Five bosons on Haldane's sphere at 2l = 8 with gate-screened repulsion

N = 5 bosons share the 9 orbitals of one Landau level on a sphere, a finite shell with l = 4. That is the value 2l = 2 N − 2 of Laughlin's ν = 1/2 state. With n_m the number of pairs of angular momentum 2l − m (m even), and Haldane's pseudopotentials V_m as coefficients,
H = 0.5898 n₀ + 0.0922 n₂ + 0.0477 n₄ + 0.0348 n₆ + 0.031 n₈.
These are the rounded values for 1/r − 1/√(r² + 4) (in units of e²/εℓ) in the n = 0 Landau level, with r the chord in magnetic lengths ℓ and radius √4. There is no neutralizing background. Bound the ground-state energy E.

Bounds are rounded outwards (lower ones down, upper ones up), and the certificate's constant down. Gaps come from the printed numbers.

The 5 numbers n_m ≥ 0 sum to 10. Spread evenly over the pair states they give 2.635, the mean energy of all 1,287 states. The occupations 100030001 of the L_z orbitals give E ≤ 1.547. An unrestricted condensate (50 ms) gives E ≤ 2.010. The best vector in 73 occupation states (7 ms) gives E ≤ 0.712. Gaps to the best upper bound are given as shares of the 1.923 gained below that mean.

Minimizing ⟨H⟩ over mean n_m, under conditions that every state obeys, bounds E from below. The rank-k density multipole has the square G_k = 5 + 2 Σ R_k(m) n_m ≥ 0, where the 6j symbol in R_k(m) = 9(−1)^m{4 4 8−m; 4 4 k} makes it a polynomial in x = (8 − m)(9 − m)/40 − 1: R₁ = x, R₂ = (120 x² + 3 x − 40)/77.
With G₁ alone, the minimum 0.679 has n₂ = 50/11 and n₄ = 60/11, where R₁ ≈ 0.050, −0.500 and G₁ = 0. Dually, with rounded multipliers, every V_m ≥ 0.0881 + 0.0809 R₁, and Σ R_k n_m ≥ −2.5, so E ≥ 10·0.0881 − 2.5·0.0809 ≥ 0.678.
With G₁ and G₂ alone, the minimum 0.698 has n₂ ≈ 5.27, n₄ = 130/33 and n₈ = 50/63, where R₂ ≈ −0.514, −0.149, 1.000 and G₁ = G₂ = 0. Dually, again with rounded multipliers, every V_m ≥ 0.1020 + 0.1001 R₁ + 0.0290 R₂, so E ≥ 10·0.1020 − 2.5·0.1291 ≥ 0.697.
Each row gives the bound, and the multipole that its minimum violates most, both from unrounded n_m.
conditions | E ≥ | gap | worst multipole | time
G_k, k ≤ 1 | 0.679 | 1.7% | G₂ = −1.3 | <1 ms
G_k, k ≤ 2 | 0.698 | 0.73% | all ≥ 0 | <1 ms
Onsager's choice, subtracting the potential's own multipole expansion, gives 0.095 (gap 32%).

A rounded certificate for the full linear program subtracts
0.0501 G₁ + 0.0145 G₂
from H, leaving the constant −0.32300 and pair energies ≥ 0.10208. So E ≥ 10·0.10208 − 0.32300 ≥ 0.697. The best trial state's excess of 0.015 over that sits, by unrounded values, in G₂ (84%) and n₆ (15%), with the other 1% in smaller terms. The unrounded certificate, which isn't printed, proves the stronger 0.698.

In all, 0.698 ≤ E ≤ 0.712, with the lower bound from the unrounded certificate.

The mean n_m at each optimum, and the structure factor from all the unrounded n_m (uncertified):
m | x | spread evenly | linear program | best trial
0 | 0.80 | 3.78 | 0 | 0.0002
2 | 0.05 | 2.89 | 5.27 | 5.86
4 | −0.50 | 2.00 | 3.94 | 2.19
6 | −0.85 | 1.11 | 0 | 1.66
8 | −1.00 | 0.22 | 0.79 | 0.29
G_k/5 for k = 1, …, 8, linear program: 0, 0, 1.10, 1.71, 1.11, 2.33, 1.41, 1.48.
Best trial: 0.00, 0.16, 0.79, 1.66, 1.91, 1.58, 1.52, 1.55.

Adding ⟨H⟩ ≤ 0.712 and extremizing each quantity proves that every ground state has ⟨n₀⟩ ≤ 0.04, 5.12 ≤ ⟨n₂⟩ ≤ 5.90, 5.47 ≤ ⟨G₅⟩ ≤ 10.66 and G₁ ≤ 0.278. As L(L + 1) = 20 G₁, its angular momentum is L ≤ 1, out of a possible 20.